The vertical singlet–triplet gap of HOAs, by partitioning

HOAs lies in the yz plane, with z pointing from O to As and H on the +y side. It has O–H = 0.97 Å, O–As = 1.80 Å and ∠HOAs = 112°. Ĥ is the Coulomb Hamiltonian of 12 electrons (30 more are frozen) in 9 orbitals: 12a′² 13a′² 14a′² 5a″² 15a′² 16a′¹ 6a″¹ of Hartree–Fock (ROHF) in cc-pVDZ, and the 2 virtual combinations closest to the STO-3G space. Its rounded integrals define a finite-basis problem, not the continuum one. Energies are in mEh, with totals counted from E(ROHF) = −2309.600 Eh. The spin-averaged Fock levels are 12a′ −1324 (76% on O), 13a′ −757 (56% on As), 14a′ −617 (64% on O), 5a″ −518 (93% on O), 15a′ −486 (55% on O), 16a′ −142 (97% on As), 6a″ −130 (94% on As), 17a′ 302 (67% on As) and 18a′ 580 (59% on H). Percentages are uncertified weights of orbitals on atoms and, below, of vectors in excitations i → a of the ROHF determinant (only the largest are listed). The active orbitals are then relaxed to minimize the mean energy of the two states below (CASSCF), and keep their names.

Bound G = E(triplet) − E(singlet) between the lowest states of each spin in these orbitals (labels in Cs), from growing sets of perturbatively selected configurations. Bounds are rounded outwards. Widths are taken from the printed bounds; other table entries, intermediate steps and diagnostics use unrounded values.

As an exception, the bounds on G come from the printed bounds on the two energies. The Ritz bound U is rounded up.

Each set starts from the heaviest configuration in its spin's lowest state, as found by an untimed diagonalization. The kept configurations give a Ritz bound U, with residual r. Replacing Ĥ's block among the others by anything smaller gives a lower bound, as a small Schur complement. Two choices are a flat floor q, and a scaled diagonal U + κ(D − U), with D each configuration's mean energy. The best q and κ are found from that whole block, and proved by Cholesky factorizations. For small r, the scaled bound is usually about U − e₂/κ, where e₂ = Σr²/(D − U) is the second-order correction.

The singlet (1316 ¹A′ states) starts from 6a″ → 16a′. Left outside is a state that is 94% 16a′ → 6a″, too low for a useful κ. With a residual norm of 394.70 and q = 8, the flat bound is 31.26 − √(23.26² + 394.70²) ≈ −364.2.
kept | ms | U | ‖r‖ | q | flat bound | e₂ | κ | scaled bound | state that limits κ
1 | 690 | 54.6 | 395 | 8 | −364.2 | – | – | – | 94% 16a′ → 6a″
6 | 1400 | 23.5 | 351 | 190 | −285.4 | 63.9 | 0.41 | −119.8 | 72% 15a′ → 6a″
25 | 1200 | −8.7 | 242 | 190 | −289.7 | 27.4 | 0.44 | −78.5 | 69% 15a′ → 6a″
88 | 1100 | −30.9 | 115 | 204 | −221.7 | 4.82 | 0.50 | −43.5 | 72% 15a′ → 6a″
242 | 1300 | −34.6 | 65.2 | 518 | −44.1 | 1.39 | 0.66 | −36.9 | 11% 15a′ 16a′ 6a″ → 17a′ 18a′²
593 | 2600 | −35.85 | 26.2 | 541 | −37.35 | 0.191 | 0.68 | −36.16 | 19% 13a′ 16a′ 6a″ → 17a′ 18a′²
With 242 kept, the scaled bound is 0.85 under the uncertified −36.050, and the flat one 8.1. Plain U − e₂ is no bound: with 88 kept it gives −35.72, above that −36.050.

The triplet (1722 ³A″ states) starts from ROHF's occupations. Its largest second-order terms are 9.95 (15a′² → 17a′²), 8.14 (14a′ 15a′ → 17a′ 18a′) and 5.68 (5a″ 15a′ → 6a″ 17a′). With a residual norm of 374.15 and q = 135, the flat bound is 69.71 − √(65.29² + 374.15²) ≈ −310.1.
kept | ms | U | ‖r‖ | q | flat bound | e₂ | κ | scaled bound | state that limits κ
1 | 3600 | 4.5 | 374 | 135 | −310.1 | 80.0 | 0.38 | −161.0 | 55% 5a″ → 6a″
14 | 3500 | −15.2 | 319 | 136 | −270.4 | 52.5 | 0.42 | −124.4 | 79% 15a′ → 16a′
28 | 3100 | −30.3 | 273 | 136 | −249.9 | 37.8 | 0.44 | −110.5 | 75% 15a′ → 16a′
107 | 3000 | −56.2 | 127 | 141 | −179.1 | 8.10 | 0.47 | −73.9 | 56% 15a′ → 16a′
305 | 3000 | −63.2 | 61.6 | 424 | −81.1 | 1.26 | 0.63 | −65.5 | 20% 12a′ 5a″ 15a′ → 16a′ 6a″ 17a′
776 | 5200 | −64.27 | 21.6 | 450 | −65.38 | 0.146 | 0.67 | −64.51 | 38% 12a′ 5a″ 15a′ → 16a′ 6a″ 17a′
With 305 kept, the scaled bound is 1.1 under the uncertified −64.423, and the flat one 17. Ignoring the signs outside the kept 305, as Gershgorin's discs do, would cut κ from 0.63 to −0.52.

Factorizations show that no other symmetry of either spin in this space falls below its bound. Row by row, with the better lower bound, G lies in [−215.6, 368.7], [−147.9, 104.6], [−101.8, 48.2], [−43.0, −12.7], [−30.9, −26.3] and [−28.66, −28.11]. The last is [−0.780, −0.764] eV, with a width of 1.9% of the uncertified |G| = 28.37 mEh. In this space the triplet is lower, as row 4 is the first to show.

Varying ∠HOAs, with new orbitals and about 45% kept:
∠HOAs | singlet | energy | triplet | energy | G
90° | ¹A′, 86% 6a″ → 16a′ | [−30.49, −30.16] | ³A″, 95% ROHF's occupations | [−57.62, −57.41] | [−27.46, −26.92]
112° | ¹A′, 87% 6a″ → 16a′ | [−36.16, −35.85] | ³A″, 96% ROHF's occupations | [−64.51, −64.27] | [−28.66, −28.11]
130° | ¹A′, 85% 6a″ → 16a′ | [−27.62, −27.33] | ³A″, 96% ROHF's occupations | [−58.38, −58.14] | [−31.05, −30.52]
150° | ¹A′, 78% 6a″ → 16a′ | [−10.49, −10.21] | ³A″, 96% ROHF's occupations | [−45.27, −45.08] | [−35.06, −34.59]
170° | ¹A′, 61% 6a″ → 16a′ | [4.71, 4.94] | ³A″, 96% ROHF's occupations | [−32.62, −32.42] | [−37.56, −37.13]

So G falls at each step from 90° to 170°.